A donor in a parabolic dot

The confinement has ω_x = 0.25, ω_y = 0.5 and ω_z = 2. In effective atomic units and without spin, H = ½p² + 0.03125x² + 0.125y² + 2z² − 1/r. Enclose E, the lowest level with even parity under x → −x, odd parity under y → −y and odd parity under z → −z, in the 3D continuum.

Bounds, including intermediate ones, are rounded outwards (lower ones down, upper ones up). Gaps and percentages come from the printed numbers.

Expanded, H = H₀ − 1/r with H₀ = ½p² + 0.03125x² + 0.125y² + 2z². Its normal modes have Ω = 0.25 along x; Ω = 0.5 along y, with one quantum of 0.5 for the odd parity; Ω = 2 along z, with one quantum of 2 for the odd parity. So its spectrum in the sector starts at E₀ = 3.875.

Dropping the harmonic terms leaves the Coulomb level n = 3, so E ≥ −1/18. Giving 0.08p² to the attraction puts its level n = 3 at −(1/18)/0.16. Then H₀ − 0.08p² starts at 3.875·√0.84 ≥ 3.5514. Together, E ≥ 3.2041. From above, the trial function r² e^(−λr) with nℓ, abs(m) = 3d, 1 has ⟨H⟩ = 0.5λ² − (1/3)λ + 12.8125/λ², and λ = 2.3 gives E ≤ 4.3004.

To prove E ≥ ε, show that H − ε has no negative eigenvalue. For a share t of the kinetic energy, write H − ε = [t(p² + λ²)/2 − 1/r] + W. The bracket is diagonal in the Sturmians, which are Coulomb functions with the common exponent λ and ⟨1/r⟩ = 1. Its entries are tλn − 1, with n = radial nodes + ℓ + 1, so only the first few are negative. If W ≥ 0, then W ≥ WP(PWP)⁻¹PW for any projector P (Aronszajn), and with P on a few Sturmians that leaves a finite matrix. For one function φ, with w = ⟨s, Wφ⟩ on each Sturmian s, the determinant changes sign, so that one negative eigenvalue is lifted, if ⟨φ, Wφ⟩ + Σw²/(tλn − 1) < 0. Sturmians left out of a table have w = 0.

Take t = 0.117, λ = 2.5 and ε = 3.275. Then H₀ − 0.0585p² starts at 3.875·√0.883 ≥ 3.6412. That is at least ε + tλ²/2 = 3.640625, so W ≥ 0. For the single Sturmian φ with nℓ, abs(m) = 3d, 1,
  Wφ = [6.6225/r − 6.4 + 0.03125x² + 0.125y² + 2z²]φ.
The table has each operator's element between s and φ at λ = 1. By scaling, w is their sum with the weights −6.4/2.5 = −2.56, 0.03125/2.5³ = 0.002, 0.125/2.5³ = 0.008 and 2/2.5³ = 0.128, plus 6.6225 for s = φ.
s (nℓ, abs(m)) | overlap | x² | y² | z² | w | tλn − 1 | w²/(tλn − 1)
3d, 1 | 3 | 6 | 18 | 18 | 1.4025 | −0.1225 | −16.057
4d, 1 | −√6/2 | −3√6 | −9√6 | −9√6 | 0.12247 | 0.17 | 0.088229
5d, 1 | 0 | 6√21/7 | 18√21/7 | 18√21/7 | 1.6104 | 0.4625 | 5.6073
5g, 3 | 0 | 15√2/2 | −15√2/2 | 0 | −0.063640 | 0.4625 | 0.00876
5g, 1 | 0 | −15√14/14 | −45√14/14 | 30√14/7 | 1.9483 | 0.4625 | 8.2073
6d, 1 | 0 | −3√14/14 | −9√14/14 | −9√14/14 | −0.32873 | 0.755 | 0.14313
6g, 3 | 0 | −3√5/2 | 3√5/2 | 0 | 0.020125 | 0.755 | 5.36e-4
6g, 1 | 0 | 3√35/14 | 9√35/14 | −6√35/7 | −0.61612 | 0.755 | 0.50279
The last column and ⟨φ, Wφ⟩ = 1.4025 add up to −0.096 < 0. That lifts the bracket's only negative entry, so E ≥ 3.275.

Now P takes all Sturmians with n ≤ N. The upper bound is Rayleigh–Ritz's in the same shells, with its own λ, and both are checked in interval arithmetic.
N | functions | λ | t | lower | upper | gap/binding | seconds, given λ
3 | 1 | 2.6 | 0.111 | 3.27 | 4.31 | 2.0 | 0.03
4 | 2 | 3.5 | 0.073 | 3.283 | 4.11 | 1.6 | 0.02
5 | 5 | 2.9 | 0.09 | 3.318 | 3.60 | 0.54 | 0.02
7 | 14 | 2.9 | 0.087 | 3.334 | 3.419 | 0.16 | 0.02
9 | 30 | 4 | 0.0533 | 3.3427 | 3.373 | 0.058 | 0.04
12 | 70 | 4 | 0.0529 | 3.3479 | 3.3533 | 0.010 | 0.08
16 | 168 | 4 | 0.05278 | 3.34909 | 3.34945 | 6.8e-4 | 0.4
22 | 440 | 5 | 0.03637 | 3.349184 | 3.349198 | 2.7e-5 | 2
The binding energy obeys 0.525802 ≤ E₀ − E ≤ 0.525816, and relative gaps use its lower end. The earlier lower bounds fall short of the best upper one by 648% (free atom), 28% (shared kinetic energy) and 14% (one-function projection). For a host like ZnSe (mass 0.16, permittivity 9) the energy unit is 53.8 meV, so this level lies about 28.3 meV below E₀.

Keeping only the lowest angular momenta, at N = 16 and the same λ, with t searched afresh:
max ℓ | its weight in ψ at N = 22 (uncertified) | lower | upper
2 | 0.6973 | 3.276 | 4.02
4 | 0.2339 | 3.330 | 3.54
6 | 0.0547 | 3.3429 | 3.404
8 | 0.0113 | 3.3471 | 3.365
10 | 0.0022 | 3.34844 | 3.3532

The best Ritz function's moments (uncertified), with the first trial's in brackets, are ⟨1/r⟩ ≈ 0.560 (0.767), ⟨x²⟩ ≈ 1.25 (0.378), ⟨y²⟩ ≈ 2.47 (1.13) and ⟨z²⟩ ≈ 0.733 (1.13).

Other levels, bounded the same way:
sector | level | lower | upper | level − E ≥ | ≤
even in x, even in y, even in z | 1 | 0.23400 | 0.23409 | −3.11520 | −3.11509
even in x, even in y, odd in z | 1 | 2.60744 | 2.60745 | −0.74176 | −0.74173
odd in x, even in y, even in z | 1 | 1.10428 | 1.10431 | −2.24492 | −2.24487

The sector's lowest level of H + gz² is concave in g, and its slope is the mean ⟨z²⟩. So the chords between lower bounds at ±g and E ≤ 3.349198 enclose that mean.
g | lower at g | lower at −g | mean ≥ | ≤
0.009 | 3.355775 | 3.342579 | 0.7307 | 0.7355
0.0009 | 3.349843 | 3.348524 | 0.716 | 0.749
0.00009 | 3.349250 | 3.349118 | 0.57 | 0.89